A sum of squares for the transverse-field Ising model on a bow tie

Each site has a spin ½ with Pauli matrices X, Y, Z, and a string is a product of these. Enclose the lowest eigenvalue E₀ of
  (a) H = −Z₁Z₂ − Z₁Z₃ − Z₂Z₃ − Z₃Z₄ − Z₃Z₅ − Z₄Z₅ − X₁ − X₂ − X₃ − X₄ − X₅
  (b) H = −Z₁Z₂ − 2Z₁Z₃ − 2Z₂Z₃ − 2Z₃Z₄ − 2Z₃Z₅ − Z₄Z₅ − X₁ − X₂ − 2X₃ − X₄ − X₅

Bounds are rounded outwards (lower ones down, upper ones up). Unless stated otherwise, percentages come from the rounded numbers as printed.

(a) Giving each term its own lowest eigenvalue, E₀ ≥ −11. The aim is to write the energy as a constant plus squares A†A, whose means cannot be negative. H is unchanged by the site permutations (1 4 2 5) and (1 2). Average the ground state over the group that these generate, and write ≃ between operators that then have equal means. Then H ≃ −2Z₁Z₂ − 4Z₁Z₃ − 4X₁ − X₃. In A†A, two strings with real coefficients leave a cross term only if they commute, and a relative factor i reverses that. Take
  A₁ = 5 + Z₃Z₄ − 5Z₃Z₅ − 4X₅ + iY₃Z₅ − iZ₄Y₅
    A₁†A₁ = 69 + 10Z₃Z₄ − 50Z₃Z₅ − 40X₅ − 18Z₄Z₅ + 2Z₃Z₄X₅ + 2X₃Z₄Z₅ − 10X₃ − 8Y₃Y₅ ≃ 69 − 40Z₁Z₃ − 40X₁ − 18Z₁Z₂ + 2Z₁X₂Z₃ + 2Z₁Z₂X₃ − 10X₃ − 8Y₁Y₃
  A₂ = Z₄Z₅ − 4X₃ − 2iZ₁Y₃ − 2iZ₂Y₃ − 2iZ₃Y₄ − 2iZ₃Y₅
    A₂†A₂ = 33 − 8X₃Z₄Z₅ − 4Z₃X₄Z₅ − 4Z₃Z₄X₅ − 16Z₁Z₃ − 16Z₂Z₃ + 16Y₃Y₄ + 16Y₃Y₅ + 8Z₁Z₂ + 8Y₄Y₅ ≃ 33 − 8Z₁Z₂X₃ − 8Z₁X₂Z₃ − 32Z₁Z₃ + 32Y₁Y₃ + 8Z₁Z₂ + 8Y₁Y₂
  A₃ = 2Z₁Z₃ − 2Z₂Z₃ − iY₁Z₃ + iY₂Z₃
    A₃†A₃ = 10 − 8Z₁Z₂ − 4X₁ − 4X₂ − 2Y₁Y₂ ≃ 10 − 8Z₁Z₂ − 8X₁ − 2Y₁Y₂
Let W = 4A₁†A₁ + A₂†A₂ + 4A₃†A₃, and compare it with the energy term by term:
operator | coefficient in W | in 48H
Z₁Z₂ | 4·(−18) + 8 + 4·(−8) = −96 | −96
Z₁Z₃ | 4·(−40) − 32 = −192 | −192
X₁ | 4·(−40) + 4·(−8) = −192 | −192
X₃ | 4·(−10) = −40 | −48
Z₁X₂Z₃ | 4·2 − 8 = 0 | 0
Z₁Z₂X₃ | 4·2 − 8 = 0 | 0
Y₁Y₃ | 4·(−8) + 32 = 0 | 0
Y₁Y₂ | 8 + 4·(−2) = 0 | 0
1 | 4·69 + 33 + 4·10 = 349 | 0
So 48H ≃ W − 349 − 8X₃. As ⟨W⟩ ≥ 0 and no string's mean exceeds 1 in size, E₀ ≥ (−349 − 8)/48 = −119/16 = −7.4375.

For an upper bound, take these blocks side by side (unnormalized, with Z = 1 on ↑):
  |↑↑⟩ + 2|↑↓⟩ + 2|↓↑⟩ + 7|↓↓⟩ on sites 1 and 2, with ⟨X₁⟩ = ⟨X₂⟩ = 16/29, ⟨Z₁⟩ = ⟨Z₂⟩ = −24/29, ⟨Z₁Z₂⟩ = 21/29
  |↑⟩ + 6|↓⟩ on site 3, with ⟨X₃⟩ = 12/37, ⟨Z₃⟩ = −35/37
  |↑↑⟩ + 2|↑↓⟩ + 2|↓↑⟩ + 7|↓↓⟩ on sites 4 and 5, with ⟨X₄⟩ = ⟨X₅⟩ = 16/29, ⟨Z₄⟩ = ⟨Z₅⟩ = −24/29, ⟨Z₄Z₅⟩ = 21/29
A term's mean is the product of its parts' means in the blocks. This gives ⟨H⟩ = −21/29 − (−24/29)·(−35/37) − (−24/29)·(−35/37) − (−35/37)·(−24/29) − (−35/37)·(−24/29) − 21/29 − 16/29 − 16/29 − 12/37 − 16/29 − 16/29 = −7630/1073 ≤ −7.1109.

Hence −7.4375 ≤ E₀ ≤ −7.1109, a gap of 4.6% of the trial energy's depth below the spectrum's mean (at 0). Numerically (uncertified) E₀ ≈ −7.2301, so the lower bound has 64% of the slack. Of the unrounded lower bound's slack in the ground state, in shares rounded to add up, the squares in turn hold 22%, 29%, under 1%, and the leftover terms 49%.

(b) Term by term, E₀ ≥ −16. Average as before. Then H ≃ −2Z₁Z₂ − 8Z₁Z₃ − 4X₁ − 2X₃. Take
  A₁ = 8Z₃Z₄ − 9Z₄Z₅ + X₅ − 2iY₃Z₄ + 4iZ₄Y₅
    A₁†A₁ = 166 − 144Z₃Z₅ + 16Z₃Z₄X₅ − 32X₃ − 72X₅ − 8Z₄Z₅ − 16Y₃Y₅ ≃ 166 − 144Z₁Z₃ + 16Z₁X₂Z₃ − 32X₃ − 72X₁ − 8Z₁Z₂ − 16Y₁Y₃
  A₂ = 4Z₁Z₂ − 8Z₁Z₃ + 5Z₂Z₃ − 2Z₃Z₄ − 4X₃ − 4iY₂Z₃ + 2iZ₁Y₃ − 4iY₃Z₅ + 2Z₁Z₄
    A₂†A₂ = 165 − 64Z₂Z₃ + 48Z₁Z₃ + 4Z₁Z₂Z₃Z₄ − 12Z₁Z₂X₃ − 32Z₁X₂Z₃ − 4Z₂Z₄ − 80Z₁Z₂ + 32Z₁Z₄ − 32X₃ + 64Z₁X₃Z₅ − 32Z₃Z₄ − 40X₂ − 40Z₂X₃Z₅ − 24Z₁X₃Z₄ + 16X₃Z₄Z₅ + 32Y₂Y₃ − 32Z₃Z₅ − 16Z₁Z₅ ≃ 165 − 80Z₁Z₃ + 4Z₁Z₂Z₃Z₄ + 4Z₁Z₂X₃ − 32Z₁X₂Z₃ + 12Z₁Z₄ − 80Z₁Z₂ − 32X₃ − 40X₁ + 32Y₁Y₃
Let W = 2A₁†A₁ + A₂†A₂:
operator | in W | in 48H
Z₁Z₂ | 2·(−8) − 80 = −96 | −96
Z₁Z₃ | 2·(−144) − 80 = −368 | −384
X₁ | 2·(−72) − 40 = −184 | −192
X₃ | 2·(−32) − 32 = −96 | −96
Z₁X₂Z₃ | 2·16 − 32 = 0 | 0
Y₁Y₃ | 2·(−16) + 32 = 0 | 0
Z₁Z₂Z₃Z₄ | 4 | 0
Z₁Z₂X₃ | 4 | 0
Z₁Z₄ | 12 | 0
1 | 2·166 + 165 = 497 | 0
So 48H ≃ W − 497 − 16Z₁Z₃ − 8X₁ − 4Z₁Z₂Z₃Z₄ − 4Z₁Z₂X₃ − 12Z₁Z₄. Thus E₀ ≥ (−497 − 16 − 8 − 4 − 4 − 12)/48 = −541/48 ≥ −11.2709.

For an upper bound, take these blocks side by side:
  6|↑↑⟩ + |↑↓⟩ + |↓↑⟩ on sites 1 and 2, with ⟨X₁⟩ = ⟨X₂⟩ = 6/19, ⟨Z₁⟩ = ⟨Z₂⟩ = 18/19, ⟨Z₁Z₂⟩ = 17/19
  7|↑↑⟩ + |↑↓⟩ + |↓↑⟩ on sites 3 and 5, with ⟨X₃⟩ = ⟨X₅⟩ = 14/51, ⟨Z₃⟩ = ⟨Z₅⟩ = 49/51, ⟨Z₃Z₅⟩ = 47/51
  5|↑⟩ + |↓⟩ on site 4, with ⟨X₄⟩ = 5/13, ⟨Z₄⟩ = 12/13
This gives ⟨H⟩ = −17/19 − 2·(18/19)·(49/51) − 2·(18/19)·(49/51) − 2·(49/51)·(12/13) − 2·(47/51) − (12/13)·(49/51) − 6/19 − 6/19 − 2·(14/51) − 5/13 − 14/51 ≤ −10.8790.

Hence −11.2709 ≤ E₀ ≤ −10.8790, a gap of 3.6% of the trial energy's depth below the spectrum's mean (at 0). Numerically E₀ ≈ −10.9596, so the lower bound has 79% of the slack. The squares hold 3%, 15%, and the leftover terms 82%.